Cutting [10]annulene into fragments: lower bounds in the Hubbard model

The molecule is C₁₀H₁₀, with the SMILES C1=CC=CC=CC=CC=C1. Its 10 carbons, numbered in that order, have one π orbital each, and the 10 bonds are 1–2–…–10 and 1–10. The Hamiltonian is H = −t Σ hᵢⱼ + U Σ nᵢ↑nᵢ↓, where hᵢⱼ = Σσ (c†ᵢσ cⱼσ + h.c.) hops along a bond. Here t = 1 and U = 3, so energies are in units of t.

We bound E₀, the lowest energy of this finite lattice model with 10 π electrons, using interacting pieces of at most four atoms.

Bounds are rounded outwards (lower ones down, upper ones up), unless marked “about”. Gaps and percentages come from the printed numbers.

From above, the best determinant found, which breaks spin symmetry with |n↑ − n↓| up to 0.61, gives −5.960 and a Lanczos vector of spin 0 over 63,504 determinants gives E₀ ≤ −7.046, with a hopping energy of −11.2. For a lower bound, put xᵢ = nᵢ − 1 and qᵢ = xᵢ²/2. Since Σxᵢ = 0, the on-site terms equal 3Σqᵢ. If H is cut into pieces, E₀ is at least the sum of their lowest eigenvalues, each taken over all electron numbers N and spins S (Anderson's bound).

Start with the bonds. Each term is shared equally among those of the 10 pieces that contain it. Like pieces share a row.

piece | how many | N, S | energy ≥
−h₁₂ + (3/2)(q₁ + q₂) | 10 | 2, 0 | −1.387

So E₀ ≥ −10×1.387 = −13.870.

The next table tunes the shares, then adds a free-electron piece that spans the whole graph (its minimum is −Σ|one-electron levels|), and then lets overlapping pieces trade terms Sᵢ·Sⱼ, xᵢxⱼ and longer hops that cancel in the sum.

pieces | how many | atoms in each | equal | tuned | free piece | trades | gap/hopping energy | seconds
bonds | 10 | 2 | −13.87 | −13.87 | −11.17 | −11.17 | 37% | 0.2
stars (an atom and its neighbours) | 10 | 3 | −9.11 | −8.48 | −8.48 | −8.48 | 13% | 0.3
connected sets of four | 10 | 4 | −9.10 | −8.15 | −8.15 | −7.65 | 5.4% | 0.5

For the connected sets of four, the three steps remove 46%, 0% and 24% of the equal shares' gap. Without the free piece, the tuned bonds do worse than simply dropping U, which gives about −12.94.

Here is a whole certificate on the connected sets of four, with the shares from the column “trades” rounded. Copies are images under the symmetries of H. A piece's slack is its mean in the symmetry-averaged trial state less its bound.

piece | copies | N, S | energy ≥ | slack
−0.29(h₁₂ + h₃₄) − 0.08h₁₄ − 0.34h₂₃ − 0.03(q₁ + q₄) + 1.53(q₂ + q₃) − 0.19(x₁x₂ + x₃x₄) + 0.38x₂x₃ − 0.07(S₁·S₂ + S₃·S₄) + 0.14S₂·S₃ | 10 | 4, 0 | −0.625 | 0.038
−0.08(h₁₂ + h₁,₁₀ + h₂₃ + h₃₄ + h₄₅ + h₅₆ + h₆₇ + h₇₈ + h₈₉ + h₉,₁₀) + 0.08(h₁₄ + h₁₈ + h₂₅ + h₂₉ + h₃₆ + h₃,₁₀ + h₄₇ + h₅₈ + h₆₉ + h₇,₁₀) | 1 | free | −1.432 | 0.253

So E₀ ≥ −10×0.625 − 1.432 = −7.682. The slacks of all copies add up to 0.633, which is this certificate's gap up to rounding, and 60% of that lies in the piece on {1, 2, 3, 4} and its images. The best entry in the table of all the cuts gives −7.65 ≤ E₀ ≤ −7.046.